Exact dimer ground states of a spin-(½, ½, 1, 1, ½) chain with two dimers and a lone spin per cell

Each cell n ∈ ℤ has spins aₙ, bₙ, cₙ, dₙ and fₙ of lengths ½, ½, 1, 1 and ½ (ħ = 1), in that order. With Tₙ = aₙ + bₙ and Uₙ = cₙ + dₙ,

H = D + λV, D = Σₙ [0.5 Tₙ² + 0.5 Uₙ²], V = Σₙ [fₙ·Tₙ₊₁ + cₙ·Tₙ + 2 bₙ·Uₙ + fₙ·Uₙ + bₙ₊₁·Uₙ].

Singlets on these dimers have energy 0. Bracket the range −λ₋ ≤ λ ≤ λ₊ in which no state is lower.

Bounds are rounded outwards (lower ones down, upper ones up), but values after ≈ are rounded to the nearest. Percentages come from the printed bounds.

If C is a spin, or a sum of spins, outside a dimer of total spin T, and has length at most ℓ, then −r T²/2 ≤ C·T ≤ ℓ T²/2, with r = 1 for ℓ = ½ and ℓ + 1 otherwise, the triplet being the worst case. H ≥ 0 as long as each dimer's term in D pays for its terms in λV.

For λ > 0, the terms of V, grouped by dimer, obey (fₙ₋₁ + cₙ)·Tₙ ≥ −(5/2) Tₙ²/2 and (bₙ + fₙ + bₙ₊₁)·Uₙ + bₙ·Uₙ ≥ −(5/2 + 1) Uₙ²/2, so λ₊ ≥ 2/7. H is also the sum of the translates of

0.5 T₂² + 0.22 U₁² + 0.28 U₂² + λ[f₁·T₂ + c₂·T₂ + 2 b₂·U₂ + f₁·U₁ + b₂·U₁],

which on c₁…d₂ first turns negative at |λ| = 0.3514 for total spin ½, 0.3851 for 3/2, 0.4997 for 5/2 and 0.6170 for 7/2 (and no sooner for any other), so λ₊ ≥ 0.351.

Any state with ⟨λV⟩ < 0 wins once |λ| > ⟨D⟩/|⟨V⟩|. Trial states that gained little or nothing are left out. As a product state that repeats every two cells, couple a₁ with b₁ to a singlet, so that ⟨a₁·b₁⟩ = −3/4; likewise f₁ with a₂; couple c₁ with d₁ to a singlet, so that ⟨c₁·d₁⟩ = −2; couple b₂ + d₂ (spin 3/2) with c₂ to total spin ½, pointing up, so that ⟨b₂·c₂⟩ = −5/6, ⟨c₂·d₂⟩ = −5/3, ⟨bᶻ₂⟩ = 5/18, ⟨dᶻ₂⟩ = 5/9 and ⟨cᶻ₂⟩ = −1/3; point f₂ down. Per cell this has ⟨D⟩ = 13/24 and ⟨V⟩ = −85/72, so λ₊ ≤ 39/85 ≈ 0.4588. The best state of a finite run, with singlets and unpolarized lone spins elsewhere, gives λ₊ ≤ 0.4367 on a₁…f₁ (total spin ½), 0.3714 on f₁…f₂ (0), 0.3604 on f₁…b₃ (0) and 0.3591 on f₁…d₃ (0). The shares printed above for c₁…d₂ are rounded, so its optimized bound below is higher. Sharing each term among its copies in a cluster, equally or optimally, gives these lower bounds on λ₊:

best cluster tried of each length | equal shares | optimized | short of 0.3591 by | time
c₁…d₂ | 0.335 | 0.3519 | 2.0% | 0.05 s
b₁…d₂ | 0.235 | 0.3523 | 1.9% | 0.1 s
a₁…d₂ | 0.294 | 0.3542 | 1.4% | 0.5 s
c₁…b₃ | 0.224 | 0.3563 | 0.78% | 3 s

So 0.3563 ≤ λ₊ ≤ 0.3591. The lower bound comes from the row c₁…b₃, and the upper from the finite run f₁…d₃, by separate certificates that are not printed.

For λ < 0, the terms of −V, grouped by dimer, obey −(fₙ₋₁ + cₙ)·Tₙ ≥ −(3/2) Tₙ²/2 and −(bₙ + fₙ + bₙ₊₁)·Uₙ − bₙ·Uₙ ≥ −(3/2 + 1/2) Uₙ²/2, so λ₋ ≥ 1/2. H is also the sum of the translates of

0.32 T₁² + 0.18 T₂² + 0.5 U₁² + λ[f₁·T₂ + c₁·T₁ + 2 b₁·U₁ + f₁·U₁ + b₂·U₁],

which on a₁…b₂ first turns negative at |λ| = 0.5853 for total spin 3/2, 0.5817 for 5/2, 0.6217 for 7/2 and 0.7273 for 9/2 (and no sooner for any other), so λ₋ ≥ 0.581.

As a product state that repeats every cell, point a₁, b₁, c₁, d₁, f₁ up. Per cell this has ⟨D⟩ = 4 and ⟨V⟩ = 11/2, so λ₋ ≤ 8/11 ≈ 0.7273. Finite runs give λ₋ ≤ 0.6852 on f₁…f₂ (total spin 2), 0.6358 on f₁…b₃ (2) and 0.6290 on f₁…d₃ (2). Matrix-product states of bond dimension χ give λ₋ ≤ 2.2386/3.5749 ≤ 0.6262 (χ = 4) and 1.2958/2.2016 ≤ 0.5886 (χ = 8). The shares printed above for a₁…b₂ are rounded, so its optimized bound below is higher. Clusters give these lower bounds on λ₋:

best cluster tried of each length | equal shares | optimized | short of 0.5886 by | time
a₁…b₂ | 0.557 | 0.5838 | 0.82% | 0.04 s
f₁…b₃ | 0.515 | 0.5848 | 0.65% | 0.07 s
f₁…c₃ | 0.576 | 0.5848 | 0.65% | 0.3 s
f₁…d₃ | 0.464 | 0.5855 | 0.53% | 3 s

So 0.5855 ≤ λ₋ ≤ 0.5886. The lower bound comes from the row f₁…d₃, and the upper from the state with χ = 8, by separate certificates that are not printed.